Boundary terms in a cluster bound for the ionic t–V model on the orthogonal-dimer chain at n = 1/2

Spinless fermions move on an infinite one-dimensional lattice with sites A, B, C and D in each cell. Each cell's bonds, with the far end's cell offset in brackets, are of three types:
  α (sides): A–B, A–C, B–D, C–D
  β (dimers): B–C
  γ (dimers): D–A(1)
Each site has three bonds.

  H = Σ_bonds [−t T_ij + V q_i q_j] + Σ_sites ε q_i,

with T_ij = c†_i c_j + h.c. and q_i = n_i − ½. Here t = 1 and V = −0.5; ε = −0.25 on A and D; ε = 0.25 on B and C. There are n = 1/2 fermions per site, or 2 per cell, and e is the ground-state energy per site.

Take the cluster A0 B0 C0 D0 A1 B1 C1 D1 A2, with sites numbered 1 to 9 in that order. Sites are named by position, so B1 is site B of cell 1. Which equalities between the means of equivalent operators raise its lower bound on e most, starting from equal weights?

Bounds are rounded outwards (lower ones down, upper ones up). Gaps and percentages come from the printed numbers.

Averaging a ground state over the lattice's symmetries keeps its energy and gives equivalent terms equal means. The equivalent sites are A ~ D and B ~ C. So if a cluster operator h has the same total coefficient, for each type of term, as one cell of H − μ Σ q_i, then 4e = ⟨h⟩, which is at least the lowest level λ of h over all sectors of particle number. Each bound has its own best μ, and a cluster's means refer to a mixture of the lowest states of h with the right density. The cluster has the bonds α 12 13 24 34 56 57 68 78, β 23 67, γ 45 89. Equal weights give
  h = −0.5(T_12 + T_13 + T_23 + T_24 + T_34 + T_45 + T_56 + T_57 + T_67 + T_68 + T_78 + T_89) − 0.25(q_1 q_2 + q_1 q_3 + q_2 q_3 + q_2 q_4 + q_3 q_4 + q_4 q_5 + q_5 q_6 + q_5 q_7 + q_6 q_7 + q_6 q_8 + q_7 q_8 + q_8 q_9) − 0.1(q_1 + q_4 + q_5 + q_8 + q_9) + 0.125(q_2 + q_3 + q_6 + q_7) − μ[0.4(q_1 + q_4 + q_5 + q_8 + q_9) + 0.5(q_2 + q_3 + q_6 + q_7)],
and e ≥ −0.7191 at μ ≈ 0.69. The largest sector has 126 states. Some of the means that should agree are (uncertified)
  q_1 0.166, q_4 0.134, q_5 0.135, q_8 0.096, q_9 0.332;
  q_2 −0.180, q_6 −0.165;
  T_12 0.464, T_24 0.438, T_56 0.402, T_68 0.448;
  q_1 q_2 −0.083, q_2 q_4 −0.070, q_5 q_6 −0.060, q_6 q_8 −0.064;
  T_23 0.640, T_67 0.670;
  q_2 q_3 −0.070, q_6 q_7 −0.085.

Upper bounds come from trial states. Uncorrelated sites, filled at random so as to minimize just the on-site terms, have energy −0.0625. A Hartree–Fock state with about equal densities on equivalent sites gives e ≤ −0.6916. A matrix-product state of bond dimension 16 gives e ≤ −0.6926. A gap is the distance from a lower bound to −0.6926, relative to the energy −0.0625 + 0.6926 = 0.6301 gained over the uncorrelated sites.

If operators F and G are equivalent in the lattice, a multiple of F − G may be added to h, and the best one forces ⟨F⟩ = ⟨G⟩. Below, operators are averaged over the permutations generated by (6 7) and (2 3). For the five types of operator whose means disagree most, among simple ones on up to three orbitals, imposing just the most violated relation gives
  q_9 − q_8, with mean 0.236: e ≥ −0.7114;
  T_59 − T_48, with mean 0.143: e ≥ −0.7179;
  q_9 T_68 − q_4 T_56, with mean 0.123: e ≥ −0.7131;
  q_9 T_67 − q_5 T_23, with mean 0.122: e ≥ −0.7155;
  T_58 − T_14, with mean 0.110: e ≥ −0.7181.
Each step below makes such trials and keeps the best, reoptimizing all coefficients. An arrow is a translation, and ~ another symmetry.
step | F | G | their sites | ⟨F⟩, ⟨G⟩ before | both after | lower bound | its rise as a share of the starting gap
1 | q_9 | q_8 | A2 ~ D1 | 0.332, 0.096 | 0.199 | −0.7114 | 29%
2 | T_25 | T_69 | B0 A1 → B1 A2 | −0.114, −0.256 | −0.178 | −0.7075 | 15%
3 | q_1 T_24 | q_5 T_68 | A0 B0 D0 → A1 B1 D1 | 0.182, 0.127 | 0.144 | −0.7054 | 7.9%
4 | T_12 | T_68 | A0 B0 ~ B1 D1 | 0.468, 0.392 | 0.422 | −0.7043 | 4.2%
5 | T_46 | T_69 | D0 B1 ~ B1 A2 | −0.155, −0.196 | −0.178 | −0.7040 | 1.1%
6 | T_58 | T_14 | A1 D1 → A0 D0 | −0.385, −0.428 | −0.398 | −0.7037 | 1.1%
7 | q_1 | q_4 | A0 ~ D0 | 0.179, 0.157 | 0.173 | −0.7034 | 1.1%
8 | T_89 | T_45 | D1 A2 → D0 A1 | 0.533, 0.492 | 0.504 | −0.7033 | 0.4%
9 | T_56 | T_24 | A1 B1 ~ B0 D0 | 0.425, 0.405 | 0.413 | −0.7031 | 0.8%

At step 3 the largest mismatch, 0.086 between T_58 and T_14, would have gained 0.0011, against 0.0021 for the one kept. Steps 2, 3, 5 and 6 bring in operators that h did not contain. Rounded to three decimals, the final certificate, at μ = 0.82, adds to h
  0.331(q_9 − q_8) + 0.028(T_25 − T_69) + 0.003(q_1 T_24 − q_5 T_68) + 0.286(T_12 − T_68) + 0.158(T_46 − T_69) + 0.096(T_58 − T_14) + 0.155(q_1 − q_4) + 0.042(T_89 − T_45) + 0.074(T_56 − T_24).
With 0, 1, 2, … fermions the lowest levels are about 0.89, −0.65, −1.97, −2.61, −2.812, −2.812, −2.808, −2.75, −2.71, −2.39. The proved minimum gives e ≥ −2.8123/4 ≥ −0.7031.

Optimizing the weights of H's terms imposes 15 relations and gives −0.7029. Whole families add to that:
family | more relations | lower bound | share of that gap closed
+ q_k T_ij | 65 | −0.7028 | 1.0%
+ T_ij | 6 | −0.7028 | 1.0%
+ the families on up to two orbitals together | 12 | −0.7028 | 1.0%
+ the families on up to three orbitals together | 100 | −0.7028 | 1.0%
The single families' largest mismatches at the optimized weights are q_6 T_17 −0.064 against q_2 T_38 −0.072; T_59 0.022 against T_48 −0.001.
The families q_k q_i q_j and q_i q_j, with 29 relations in all, gain next to nothing alone and have no row. The last row took 2 s from a warm start, and the nine chosen relations reach 98% of its gain over their starting point.

The gap 0.0102 of the best bound splits among the terms of H by the difference of their uncertified means:
term | coefficient per site | mean in the bound | in the best trial state | part of the gap
q_i on A and D | −0.125 | 0.16626 | 0.17183 | −0.00070
q_i on B and C | 0.125 | −0.16626 | −0.17183 | −0.00070
T_ij on α bonds | −1 | 0.41762 | 0.42363 | −0.00601
q_i q_j on α bonds | −0.5 | −0.06918 | −0.07250 | 0.00166
T_ij on β bonds | −0.25 | 0.66721 | 0.65635 | 0.00272
q_i q_j on β bonds | −0.125 | −0.08363 | −0.07817 | −0.00068
T_ij on γ bonds | −0.25 | 0.50102 | 0.43695 | 0.01602
q_i q_j on γ bonds | −0.125 | −0.02763 | −0.01000 | −0.00220
These approximate parts add up to 0.01011.

Result: −0.7028 ≤ e ≤ −0.6926, a gap of 1.6%. The lower bound comes from adding the family q_k T_ij, by a separate certificate that is not shown.